Temple's bound for H₉⁸⁺ as a piece of the square lattice

Nuclei 1–9, each of charge 1, are fixed in the xy plane at (0,1), (1,0), (1,1), (2,0), (2,1), (2,2), (3,0), (3,1) and (4,1), in units of 1.2. An electron in ℝ³, at distances r₁, …, r₉ from them, has H = −½Δ − 1/r₁ − … − 1/r₉ in atomic units. We enclose its ground energy E from a trial function's mean ⟨H⟩ and variance σ².

Bounds are rounded outwards (lower ones down, upper ones up), and gaps come from the printed numbers. Each basis's ⟨H⟩ and Eckart's numerator are rounded up, and ρ and Eckart's denominator down.

The point group C₂v makes the sites within {1,9}, {2,7} and {3,8} equivalent. The distances, which the sums use unrounded, are
site | to 1,9 | to 2,7 | to 3,8 | to 4 | to 5 | to 6 | others' charge/distance, summed | ⟨H⟩ in its 1s orbital
1 | 4.8 | 1.70, 3.79 | 1.2, 3.6 | 2.68 | 2.4 | 2.68 | 3.33 | −3.59
2 | 1.70, 3.79 | 2.4 | 1.2, 2.68 | 1.2 | 1.70 | 2.68 | 4.27 | −4.31
3 | 1.2, 3.6 | 1.2, 2.68 | 2.4 | 1.70 | 1.2 | 1.70 | 4.75 | −4.62
4 | 2.68 (×2) | 1.2 (×2) | 1.70 (×2) | – | 1.2 | 2.4 | 4.84 | −4.71
5 | 2.4 (×2) | 1.70 (×2) | 1.2 (×2) | 1.2 | – | 1.2 | 5.35 | −5.05
6 | 2.68 (×2) | 2.68 (×2) | 1.70 (×2) | 2.4 | 1.2 | – | 3.92 | −4.11

The ground state has no node, so the group leaves it unchanged, and all trial functions below are invariant too. If ρ is at most the next level of that symmetry, then ⟨(H−E)(H−ρ)⟩ ≥ 0, so E ≥ ⟨H⟩ − σ²/(ρ − ⟨H⟩) once ⟨H⟩ < ρ. Birman–Schwinger with N Sturmian shells on each of the 9 sites and a bounded tail certifies these floors under the first three such levels:
N | lowest | second | third | time
2 | −7.40 | −6.93 | −6.89 | 30 ms
4 | −5.88 | −4.77 | −4.47 | 40 ms
6 | −5.76 | −4.56 | −4.12 | 0.1 s
8 | −5.75 | −4.54 | −4.06 | 0.5 s
11 | −5.736 | −4.524 | −4.038 | 5.6 s
So take ρ = −4.53.

As a first trial function u, add up
e^(−2.5rᵢ²) for i = 1,9;
3e^(−2.5rᵢ²) for i = 2,7;
−e^(−0.3rᵢ²) + 5e^(−2.5rᵢ²) for i = 3,8;
6e^(−2.5r₄²);
7e^(−0.3r₅²) + 10e^(−2.5r₅²);
−e^(−0.3r₆²) + 2e^(−2.5r₆²).
With T = −½Δ and V = T − H, normalized u has ⟨T⟩ = 0.97, ⟨V⟩ = 6.55, ‖Tu‖² = 3.21, 2⟨Tu,Vu⟩ = 16.63 and ⟨V²⟩ = 46.07. So ⟨H⟩ is in [−5.59, −5.58] and σ² = ‖Hu‖² − ⟨H⟩² ≈ 3.21 − 16.63 + 46.07 − 31.18, from unrounded integrals, is at most 1.47, which gives E ≥ −5.59 − 1.47/1.05 ≥ −6.99.

Now give each site Gaussians with exponents 0.06×2.5ʲ, j = 0–31 for s, 1–10 for p, 1–6 for d and 2–4 for f, and keep their combinations of that symmetry; the interval integrals take 66 s. Temple uses the Ritz vector, and Lehmann's bound is Temple's maximized over the basis, which grows in j or in angular momentum, whichever gives the smaller σ². The split is the percentage of σ² within 0.08 of a site, from 0.08 to 0.8, and beyond 0.8 (uncertified).
basis | size | ⟨H⟩ | σ² ≤ | split | Temple | Lehmann | its gap/(−E)
s, j≤3 | 24 | −5.658 | 1.21 | 39/52/9 | −6.74 | −6.67 | 18%
s, j≤6 | 42 | −5.709 | 0.575 | 70/24/6 | −6.20 | −6.16 | 7.9%
s, j≤10 | 66 | −5.710 | 0.202 | 41/42/17 | −5.89 | −5.86 | 2.6%
sp, j≤10 | 156 | −5.7313 | 0.0959 | 84/13/3 | −5.812 | −5.808 | 1.3%
sp, j≤15 | 186 | −5.7313 | 0.0254 | 43/47/10 | −5.753 | −5.747 | 0.27%
spd, j≤15 | 276 | −5.73208 | 0.00928 | 94/4/2 | −5.7398 | −5.7396 | 0.13%
spd, j≤20 | 306 | −5.73208 | 0.00148 | 61/28/11 | −5.7334 | −5.7332 | 0.020%
spd, j≤25 | 336 | −5.732081 | 0.000714 | 19/59/22 | −5.73268 | −5.73254 | 0.0080%
spdf, j≤25 | 390 | −5.732102 | 0.000194 | 56/28/16 | −5.73227 | −5.73224 | 0.0024%
spdf, j≤31 | 426 | −5.7321027 | 0.000110 | 23/49/28 | −5.732195 | −5.732165 | 0.0011%
In the last row Temple's bound is 0.000110/1.20 ≈ 9.2×10⁻⁵ under ⟨H⟩, and beats the Sturmian floor −5.736.

Raising the top exponent from 55879 to 5.5×10⁶ divides σ² by 6.3 and lifts Temple's bound by 0.0064, while the unrounded ⟨H⟩ moves by 6×10⁻⁹. A missing cusp costs variance in proportion to (charge × ψ)² at the site. The best ψ has |ψ| = 0.056 at {1,9}, |ψ| = 0.24 at {2,7}, |ψ| = 0.36 at {3,8}, |ψ| = 0.47 at {4}, |ψ| = 0.71 at {5} and |ψ| = 0.18 at {6}, which, counting every site, predicts shares of 1%, 10%, 23%, 19%, 44% and 3%; within 0.08 of the sites, the row spd, j≤15 has <1%, 11%, 23%, 19%, 44% and 3% (rounded to total 100%).

Leaving out some of the 426 functions moves the two unrounded bounds as follows:
left out | ⟨H⟩ rises by | Lehmann falls by
j>10 | 5.4×10⁻⁶ | 0.068
exponents up to 0.15 | 1.4×10⁻⁶ | 8.4×10⁻⁶
p | 0.00063 | 0.011
d | 0.00045 | 0.0050
f | 2.1×10⁻⁵ | 0.00030
those on {1,9} | 0.00019 | 0.0031
those on {2,7} | 0.0042 | 0.0063
those on {3,8} | 0.0095 | 0.045
those on {4} | 0.0064 | 0.0076
those on {5} | 0.014 | 0.048
those on {6} | 0.00094 | 0.0017

The second level's floor from N = 2, −6.93, is under E itself and can't serve as ρ. With ρ = −4.77 from N = 4, Temple's last gap would be 0.00011 in place of 9.2×10⁻⁵. Ignoring symmetry, ρ couldn't exceed the first excited level, about −4.842 (uncertified), which would widen the gap at least 1.3-fold. Lehmann's method with two levels under ρ = −4.04 gives E ≥ −5.732147. Its floor for the second level of this symmetry, with the second Ritz value, puts that level in [−4.51920, −4.51908], which is [1.21290, 1.21307] above E. By Eckart's inequality, at most (⟨H⟩ − E)/(ρ − E) ≤ 4.5×10⁻⁵/1.20 ≤ 3.8×10⁻⁵ of the last Ritz vector's squared norm lies outside the true state. Altogether −5.732147 ≤ E ≤ −5.7321027.